An electron and two charges in a hard spheroid

Let r₁ and r₂ be the distances from z = −0.5 and z = 0.5 on the axis. An electron is kept to r₁ + r₂ < 2, with ψ = 0 on the boundary and H = −½∇² + 1/r₁ − 3/r₂, in effective atomic units. Enclose E, the lowest level with L_z = 2, in the 3D continuum.

Bounds are rounded outwards (lower ones down, upper ones up), as are the least and greatest ratios before they are added. Gaps come from the printed numbers.

Removing the wall and the repulsion gives E ≥ −1/2.

With ξ, η = (r₁ ± r₂) and ψ = (x + iy)² f(ξ)g(η), 2r₁r₂(H − ε)ψ/ψ = α(ξ) + β(η), where
  αf = (1 − ξ²)f″ − 6ξf′ − (½εξ² + 2ξ)f,
  βg = (η² − 1)g″ + 6ηg′ + (½εη² − 4η)g.
For positive f and g that vanish at the wall, min α + min β ≥ 0 proves E ≥ ε, and max α + max β ≤ 0 proves E ≤ ε, since (H − ε)ψ/ψ then has one sign (Barta). Put ξ = 1 + t in f and η = 1 − 2t in g, with derivatives in t from now on. When a quotient's numerator and denominator are expanded in t^j(1 − t)^(n − j), it is a weighted mean of the ratios of their coefficients.

At ε = 16:
  αf = −(2t + t²)f″ − (6 + 6t)f′ − (10 + 18t + 8t²)f, and a finite α needs f″(1) = −4f′(1),
  f = (1 − t)(4 − 4t + t²) = 4 − 8t + 5t² − t³,
  α = (8 − 16t + 6t² + 14t³ − 8t⁴)/(4 − 4t + t²),
  with ratios 8/4 ≈ 2.000, 16/12 ≈ 1.333, 6/13 ≈ 0.462, 10/6 ≈ 1.667, 4/1 ≈ 4.000.
  βg = −(t − t²)g″ − (3 − 6t)g′ + (4 − 24t + 32t²)g,
  g = 2 + 2t − 2t² − 3t³ + 2t⁴,
  β = (2 − 12t + 25t² − 20t³ + 88t⁴ − 144t⁵ + 64t⁶)/(2 + 2t − 2t² − 3t³ + 2t⁴),
  with ratios 2/2 ≈ 1.000, 0/14 ≈ 0.000, −5/38 ≈ −0.132, 0/49 ≈ 0.000, 88/31 ≈ 2.839, 24/9 ≈ 2.667, 3/1 ≈ 3.000.
Since 0.46 − 0.14 > 0, E ≥ 16.

At ε = 20:
  αf = −(2t + t²)f″ − (6 + 6t)f′ − (12 + 22t + 10t²)f,
  f = (1 − t)(7 − 4t − 4t² + 4t³ − t⁴) = 7 − 11t + 8t³ − 5t⁴ + t⁵,
  α = (−18 + 26t − 42t² + 20t³ + 14t⁴ − 18t⁵ + 10t⁶)/(7 − 4t − 4t² + 4t³ − t⁴),
  with ratios −18/7 ≈ −2.571, −82/38 ≈ −2.158, −182/81 ≈ −2.247, −248/88 ≈ −2.818, −188/52 ≈ −3.615, −76/16 ≈ −4.750, −8/2 ≈ −4.000.
  βg = −(t − t²)g″ − (3 − 6t)g′ + (6 − 32t + 40t²)g,
  g = 3 + 5t − 8t² − 5t³ + 8t⁴ − 2t⁵,
  β = (3 + 28t − 125t² + 114t³ + 246t⁴ − 568t⁵ + 384t⁶ − 80t⁷)/(3 + 5t − 8t² − 5t³ + 8t⁴ − 2t⁵),
  with ratios 3/3 ≈ 1.000, 49/26 ≈ 1.885, 106/85 ≈ 1.247, 14/135 ≈ 0.104, 117/113 ≈ 1.035, 87/50 ≈ 1.740, 6/11 ≈ 0.545, 2/1 ≈ 2.000.
Since −2.15 + 2.00 < 0, E ≤ 20.

Polynomials fitted to flatten α and β do better, and are checked exactly. Numerical solutions guide the fits and each ε. The ranges are taken at ε ≈ E, and gaps are relative to the rise 18.7 above the free level for charge 3.
degree | range of α | range of β | lower | upper | relative gap | seconds
2 | 20 | 3.9 | 13 | 40 | 1.4 | 0.2
3 | 2.5 | 0.99 | 17.0 | 24.1 | 0.38 | 0.2
4 | 0.74 | 0.38 | 17.6 | 19.0 | 0.075 | 0.2
6 | 0.0092 | 0.017 | 18.212 | 18.240 | 0.0015 | 0.2
8 | 6.8e-5 | 4.6e-4 | 18.22545 | 18.22600 | 2.9e-5 | 0.2
11 | 3.1e-9 | 2.0e-7 | 18.22571968 | 18.22571990 | 1.2e-8 | 0.2
α and β approach the separation constants −0.9274 and 0.9274 (uncertified).

Scaling the wall and both foci together:
focus's z | lower | upper
0.35 | 39.20940 | 39.20941
0.45 | 22.91365 | 22.91366
0.5 | 18.22571 | 18.22572
0.7 | 8.58794 | 8.58795